Density-matrix bounds for HOP⁺ as the O–H bond stretches, (7e, 7o)

The model geometry is Cs, with these bond lengths in Å: P–O 1.55; O–H 0.98. Angle: H–O–P 128°. From there O–H is set to r = 0.8, 0.98, 1.2, 1.4, 1.7, 2 and 2.4 Å, the pieces moving rigidly. At each point H is the Coulomb Hamiltonian of 7 electrons in the 7 natural orbitals of a ²A′ CASSCF/def2-SVP solution, with 8 inner orbitals (7 a′, 1 a″) kept full. This finite model is defined by its integrals in double precision, and its lower bounds say nothing about the continuum.

Orbitals at 0.98 Å (Cs labels; main atomic weights):
1 (a′): σ(O–H); O 2p 68%, H 1s 23%
2 (a′): σ(P–O); O 2p 69%, P 3p 24%
3 (a″): π(P–O); O 2p 84%, P 3p 15%
4 (a′): P 3p
5 (a″): π*(P–O); P 3p 54%, O 2p 13%, non-valence 33%
6 (a′): σ*(P–O); P 3p 42%, O 2p 11%, non-valence 31%
7 (a′): σ*(O–H); H 1s 57%, O 2p 20%, non-valence 15%

E(r) is H's lowest doublet eigenvalue, in millihartree (mEh) from −415.682 hartree. The correlation energy will mean its depth below Φ, the high-spin determinant of these orbitals with most weight in that state. How do the lower bounds hold up along this path, and what do they prove about its shape?

Energy bounds are rounded outwards (lower ones down, upper ones up). The gaps and percentages that follow come from the printed numbers.

⟨H⟩ is linear in the one- and two-electron density matrices (the moments), so its minimum under conditions that every state obeys is a lower bound, here certified in interval arithmetic. The minimizing moments are called the optimum. With annihilators a, occupations n = a†a and their total N, ⟨B†B⟩ ≥ 0 for any linear combination B of monomials aa (D), a†a† (Q) or a†a (G). For aaa (T1) or a†aa (T2), the three-electron terms cancel in ⟨B†B + BB†⟩ ≥ 0. With S_z = S = 1/2, the sum rules are ⟨X(N↑ − 4)⟩ = ⟨X(N↓ − 3)⟩ = ⟨XS₊⟩ = 0 for X = 1 or a†a.

Full CI gives the trial state Ψ (²A′), which is numerically exact, so the gaps below are the lower bounds' own slack.
r | natural occupations | weight of Φ | correlation energy | E ≤
0.8 Å | 1.98 1.98 1.97 1.00 0.03 0.02 0.01 | 0.96 | 96.1 | −56.400
0.98 Å | 1.98 1.98 1.97 1.00 0.03 0.02 0.02 | 0.96 | 101 | −100.716
1.2 Å | 1.97 1.97 1.96 1.00 0.04 0.03 0.03 | 0.95 | 112 | −77.306
1.4 Å | 1.97 1.96 1.95 1.00 0.05 0.04 0.03 | 0.94 | 123 | −40.347
1.7 Å | 1.96 1.93 1.91 1.00 0.09 0.07 0.03 | 0.90 | 159 | −12.330
2 Å | 1.96 1.93 1.92 1.00 0.08 0.07 0.04 | 0.91 | 160 | −23.936
2.4 Å | 1.96 1.92 1.92 1.00 0.08 0.08 0.04 | 0.91 | 160 | −31.449

Lower bounds, with each gap as a share of the correlation energy:
r | DQ | DQG | DQG+T1 | DQG+T1+T2
0.8 Å | −538 (501%) | −59.09 (2.8%) | −58.113 (1.8%) | −56.627 (0.24%)
0.98 Å | −604 (498%) | −104.49 (3.7%) | −102.511 (1.8%) | −101.021 (0.30%)
1.2 Å | −663 (523%) | −82.25 (4.4%) | −79.59 (2.0%) | −77.715 (0.37%)
1.4 Å | −719 (552%) | −46.64 (5.1%) | −43.20 (2.3%) | −40.870 (0.43%)
1.7 Å | −856 (531%) | −20.19 (4.9%) | −17.71 (3.4%) | −13.553 (0.77%)
2 Å | −880 (535%) | −30.57 (4.1%) | −29.20 (3.3%) | −25.249 (0.82%)
2.4 Å | −890 (537%) | −37.89 (4.0%) | −36.67 (3.3%) | −32.798 (0.84%)
mean seconds | 0.5 | 0.8 | 1.4 | 9.9

Next is the DQG optimum, uncertified. An eigenvalue is the least value of a condition's mean square over B with coefficients of norm 1 (– if above −10⁻⁵).
r | DQG gap | largest difference from Ψ's occupations | T1 eigenvalue | T2 eigenvalue | gap closed by T1
0.8 Å | 2.69 | 0.0030 | −0.0014 | −0.0020 | 36%
0.98 Å | 3.774 | 0.0036 | −0.0026 | −0.0036 | 52%
1.2 Å | 4.944 | 0.0049 | −0.0039 | −0.0051 | 54%
1.4 Å | 6.293 | 0.0074 | −0.0051 | −0.0079 | 55%
1.7 Å | 7.86 | 0.013 | −0.0058 | −0.011 | 32%
2 Å | 6.634 | 0.011 | −0.0022 | −0.0052 | 21%
2.4 Å | 6.441 | 0.010 | −0.0017 | −0.0046 | 19%

At 0.98 Å, Ψ has the leading weights |2221000⟩ 0.960, |2201200⟩ 0.0088, |2111110⟩ 0.0087 (digits are occupations of that point's natural orbitals, in order). The DQG optimum violates T1, for example on orbitals 1 [σ(O–H)], 2 [σ(P–O)], 6 [σ*(P–O)] and 7 [σ*(O–H)]. Take B₁ = a₆↑a₁↓a₁↑ and B₂ = a₇↑a₂↑a₁↓ (braces are anticommutators).
rounded mean of | Ψ | DQG
{B₁†, B₁} = n₁↑n₁↓n₆↑ + (1−n₁↑)(1−n₁↓)(1−n₆↑) = 1 − n₁↑ − n₁↓ − n₆↑ + n₁↑n₁↓ + n₁↑n₆↑ + n₁↓n₆↑ | 0.0150 | 0.0156
{B₂†, B₂} = n₁↓n₂↑n₇↑ + (1−n₁↓)(1−n₂↑)(1−n₇↑) | 0.0052 | 0.0035
{B₁†, B₂} = −[n₁↓ + (1−n₁↓)]a†₁↑a†₆↑a₇↑a₂↑ = −a†₁↑a†₆↑a₇↑a₂↑ | 0.0081 | 0.0083
In the last column the cross term's size exceeds the Cauchy–Schwarz limit √(0.0156×0.0035) = 0.0074. For B = B₁ − 2B₂, ⟨B†B + BB†⟩ = 0.0156 + 4×0.0035 − 4×0.0083 = −0.0036, against 0.0034 in Ψ. Alone, this 2×2 block gains next to nothing.

That optimum also violates T2, for example on orbitals 1 [σ(O–H)], 3 [π(P–O)], 5 [π*(P–O)] and 7 [σ*(O–H)]. Take B₁ = a†₇↑a₇↓a₃↓ and B₂ = a†₅↑a₇↓a₁↓.
rounded mean of | Ψ | DQG
{B₁†, B₁} = n₃↓(1−n₇↑)n₇↓ + (1−n₃↓)n₇↑(1−n₇↓) = n₇↑ − n₃↓n₇↑ + n₃↓n₇↓ − n₇↑n₇↓ | 0.0054 | 0.0052
{B₂†, B₂} = n₁↓(1−n₅↑)n₇↓ + (1−n₁↓)n₅↑(1−n₇↓) | 0.0006 | −0.0001
{B₁†, B₂} = −[n₇↓ + (1−n₇↓)]a†₃↓a†₅↑a₇↑a₁↓ = −a†₃↓a†₅↑a₇↑a₁↓ | 0.0006 | 0.0019
The last column's −0.0001 for B₂ is already impossible, and the cross term makes it worse. For B = B₁ − 2B₂, ⟨B†B + BB†⟩ = 0.0052 − 4×0.0001 − 4×0.0019 = −0.0028, against 0.0054 in Ψ. Alone, this 2×2 block gains next to nothing.

At 1.7 Å, where the DQG gap is largest in mEh, Ψ has the leading weights |2221000⟩ 0.902, |2111110⟩ 0.019, |2201200⟩ 0.017. The DQG optimum violates T2, for example on orbitals 1 [σ(P–O)], 4 [on H] and 7 [σ*(P–O)]. For B = a†₄↓a₇↓a₁↓, {B†, B} = n₁↓(1−n₄↓)n₇↓ + (1−n₁↓)n₄↓(1−n₇↓) = n₄↓ − n₁↓n₄↓ + n₁↓n₇↓ − n₄↓n₇↓ has the mean 0.0018 in Ψ, but −0.0017 in that optimum. Alone, this inequality gives E ≥ −20.17, closing 0.3% of the gap.

That optimum also violates T1, for example on orbitals 1 [σ(P–O)], 4 [on H] and 7 [σ*(P–O)]. For B = a₇↓a₄↑a₁↓, {B†, B} = n₁↓n₄↑n₇↓ + (1−n₁↓)(1−n₄↑)(1−n₇↓) = 1 − n₁↓ − n₄↑ − n₇↓ + n₁↓n₄↑ + n₁↓n₇↓ + n₄↑n₇↓ has the mean 0.0018 in Ψ, but −0.0016 in that optimum. Alone, this inequality gains next to nothing.

At 2.4 Å, Ψ has the leading weights |2221000⟩ 0.911, |2111110⟩ 0.021, |2201200⟩ 0.018. The DQG optimum violates T2, for example on orbitals 1 [σ(P–O)], 5 [in-plane π*(P–O)], 6 [π*(P–O)] and 7 [σ*(P–O)]. Take B₁ = a†₆↑a₆↓a₁↓, B₂ = a†₅↑a₅↓a₁↓ and B₃ = a†₇↑a₇↓a₁↓.
rounded mean of | Ψ | DQG
{B₁†, B₁} = n₁↓(1−n₆↑)n₆↓ + (1−n₁↓)n₆↑(1−n₆↓) = n₆↑ − n₁↓n₆↑ + n₁↓n₆↓ − n₆↑n₆↓ | 0.0184 | 0.0216
{B₂†, B₂} = n₁↓(1−n₅↑)n₅↓ + (1−n₁↓)n₅↑(1−n₅↓) | 0.0183 | 0.0213
{B₃†, B₃} = n₁↓(1−n₇↑)n₇↓ + (1−n₁↓)n₇↑(1−n₇↓) | 0.0019 | 0.0007
{B₁†, B₂} = [n₁↓ + (1−n₁↓)]a†₅↑a†₆↓a₆↑a₅↓ = a†₅↑a†₆↓a₆↑a₅↓ | −0.0055 | −0.0088
{B₁†, B₃} = [n₁↓ + (1−n₁↓)]a†₆↓a†₇↑a₇↓a₆↑ = a†₆↓a†₇↑a₇↓a₆↑ | −0.0026 | −0.0037
{B₂†, B₃} = [n₁↓ + (1−n₁↓)]a†₅↓a†₇↑a₇↓a₅↑ = a†₅↓a†₇↑a₇↓a₅↑ | −0.0026 | −0.0036
For B = B₁ + B₂ + 3B₃, the last column gives ⟨B†B + BB†⟩ = 0.0216 + 0.0213 + 9×0.0007 − 2×0.0088 − 6×0.0037 − 6×0.0036 = −0.0122, against 0.0116 in Ψ. Alone, this 3×3 block, the better of two tried, gives E ≥ −37.85, closing 0.6% of the gap.

One point's lower bound and another's upper bound enclose E(2.4 Å) − E(0.98 Å), which the trial energies put at 69.267.
conditions | at least | at most | width over that
DQG | −37.89 − (−100.716) = 62.826 | −31.449 − (−104.49) = 73.041 | 15%
DQG+T1 | −36.67 − (−100.716) = 64.046 | −31.449 − (−102.511) = 71.062 | 10%
DQG+T1+T2 | −32.798 − (−100.716) = 67.918 | −31.449 − (−101.021) = 69.572 | 2.4%
DQG proves that 0.98 Å is the lowest of these points in this orbital space, whereas DQ cannot rule out 0.8 Å, 1.2 Å, 1.4 Å, 1.7 Å, 2 Å or 2.4 Å.